Moment hierarchy for the transverse-field Ising ferromagnet on the honeycomb lattice with third-neighbour bonds, J = (−1, −0.3), h = 4

Spins 1/2 with Pauli matrices X, Y, Z sit on the infinite honeycomb lattice with third-neighbour bonds. Its 2D cell has two sites (A1, A2), and A2(−1,0) is A2 shifted by (−1,0) cells. Each cell's six bonds form two symmetry classes:
class 1, J₁ = −1: A1–A2, A1–A2(−1,0), A1–A2(0,−1) (first neighbours, making a connected net)
class 2, J₂ = −0.3: A1–A2(1,−1), A1–A2(−1,1), A1–A2(−1,−1) (third neighbours, making separate nets)
H = Σ J ZᵢZⱼ − h Σ Xᵢ counts each bond once, with h = 4. Bound the ground-state energy per site, e.

Bounds and proved ranges are rounded outwards (lower ends down, upper ends up). Gaps and percentages come from the printed numbers.

Let z₁, z₂ be the means of ⟨ZZ⟩ over each class and x that of ⟨X⟩ over the sites. Then e = −1.5 z₁ − 0.45 z₂ − 4x. A site's X term anticommutes with its half of its bonds, of norm 1.95. Their squares add, so e ≥ −√(4² + 1.95²) ≥ −4.4500.

Any state bounds e from above. These repeat a unit along the given cell vectors, perhaps with commuting or disjoint gates on top, so that interval arithmetic can evaluate them on the infinite lattice.
optimized unit | repeated by | e ≤
two unentangled spins | (1,0) (0,1) | −4 + 10⁻⁶
two spins with 6 commuting gates exp(−iθSᶻSᶻ), one a bond, in local axes | (1,0) (0,1) | −4.0992
one 16-site cluster | (3,−2) (1,2) | −4.0820
one 16-site cluster joined by three 4-site gates | (3,−2) (1,2) | −4.1037

The matrix ⟨P†Q⟩ over any list of operators is positive semidefinite in every state. A ground state averaged over symmetries keeps its energy, so entries can be equated under translations and 12 point operations, and many vanish or coincide by spin symmetries and time reversal. Optimizing over the remaining entries, or moments, is a semidefinite program, whose dual certificate is verified in interval arithmetic. The list is centred on A1, with 1 included, and reach is the sum of an operator's sites' distances from the centre, in bonds. For example, with A1, A2, A2(1,−1), A2(−1,0) as sites 0 to 3, the matrix's real part includes
P \ Q | Z₀ | Z₁ | Z₂ | Z₃ | iY₀
Z₀ | 1 | z₁ | z₂ | z₁ | x
Z₁ | z₁ | 1 | ⟨Z₁Z₂⟩ | ⟨Z₁Z₂⟩ | 0
Z₂ | z₂ | ⟨Z₁Z₂⟩ | 1 | ⟨Z₂Z₃⟩ | 0
Z₃ | z₁ | ⟨Z₁Z₂⟩ | ⟨Z₂Z₃⟩ | 1 | 0
iY₀ | x | 0 | 0 | 0 | 1

rung | operators added (how many) | moments | e ≥ | relative gap to −4.1037 | uncertified z₁, z₂, x | seconds
1 | X, Y, Z to reach 1 (21); H's own bond strings to reach 1 (6) | 22 | −4.1590 | 1.3% | 0.23, 0.17, 0.93 | <0.1
2 | X, Y, Z to reach 2 (75) | 69 | −4.1162 | 0.30% | 0.16, 0.08, 0.96 | <0.1
3 | other Pauli strings on bonds to reach 1 (48) | 171 | −4.1133 | 0.23% | 0.15, 0.07, 0.96 | 0.1
4 | products of spins two steps apart to reach 2 (297) | 1350 | −4.1127 | 0.22% | 0.15, 0.07, 0.96 | 3
5 | X, Y, Z to reach 5 (453); H's own bond strings to reach 3 (36) | 4080 | −4.1105 | 0.17% | 0.14, 0.06, 0.97 | 38
Three-spin products live on connected triples.

Starting from rung 4's −4.1127, each group of operators is either dropped or extended by one shell, and the extensions' gains were used to choose rung 5:
operators | e ≥ if dropped | next reach (how many) | moments | e ≥ if extended
X, Y, Z | −4.1137 | 3 (165) | 1946 | −4.1107
H's own bond strings | −4.1128 | 3 (36) | 1665 | −4.1127
other Pauli strings on bonds | −4.1130 | not run | – | –
products of spins two steps apart | −4.1133 | not run | – | –
three-spin products | absent | 2 (405) | 1528 | −4.1126
Dropping X, Y, Z costs most, 0.001 or 11% of that rung's gap. Of the extensions that were run, that of X, Y, Z gains most, 0.002 or 22% of that rung's gap.

Rung 5 raises the −4.4500 found by hand to −4.1105, with a separate certificate that isn't printed. So −4.1105 ≤ e ≤ −4.1037, which is 0.1037 to 0.1105 below the unentangled state's −4. Quantum Monte Carlo on 968 sites at temperature 1/10 gives an uncertified −4.1080 ± 0.0011. Minimizing and maximizing a mean under rung 4 and e ≤ −4.1037 bounds it too.
symmetry-averaged mean | rung 5, uncertified | best trial state | proved range
z₁ | 0.144 | 0.134 | 0.103 to 0.206
z₂ | 0.059 | 0.036 | 0.019 to 0.132
x | 0.967 | 0.972 | 0.935 to 0.983
ZZ on A1–A1(1,0) (2 steps) | 0.050 | not run | 0.016 to 0.120
ZZ on A1–A1(1,1) (2 steps) | 0.018 | not run | −0.017 to 0.102
ZZ on A1–A2(1,0) (3 steps) | 0.020 | not run | −0.014 to 0.102
ZZ on A1–A2(2,−1) (3 steps) | 0.010 | not run | not run
ZZ on A1–A1(2,1) (4 steps) | 0.005 | not run | not run

At other values of h, rung 4 and a state with commuting gates, its repeating unit and angles chosen afresh for each row, give these bounds, beside the rung's uncertified means:
h | e ≥ | e ≤ | relative gap | z₁ | z₂ | x | ZZ on A1–A1(1,0)
1 | −2.0792 | −2.0788 | 0.019% | 0.93 | 0.93 | 0.26 | 0.93
2 | −2.4790 | −2.4723 | 0.27% | 0.72 | 0.70 | 0.55 | 0.70
3 | −3.1827 | −3.1531 | 0.94% | 0.33 | 0.26 | 0.86 | 0.25
5 | −5.0862 | −5.0801 | 0.12% | 0.11 | 0.04 | 0.98 | 0.03
6 | −6.0706 | −6.0672 | 0.056% | 0.09 | 0.03 | 0.99 | 0.02
8 | −8.0521 | −8.0507 | 0.017% | 0.06 | 0.02 | 0.99 | 0.01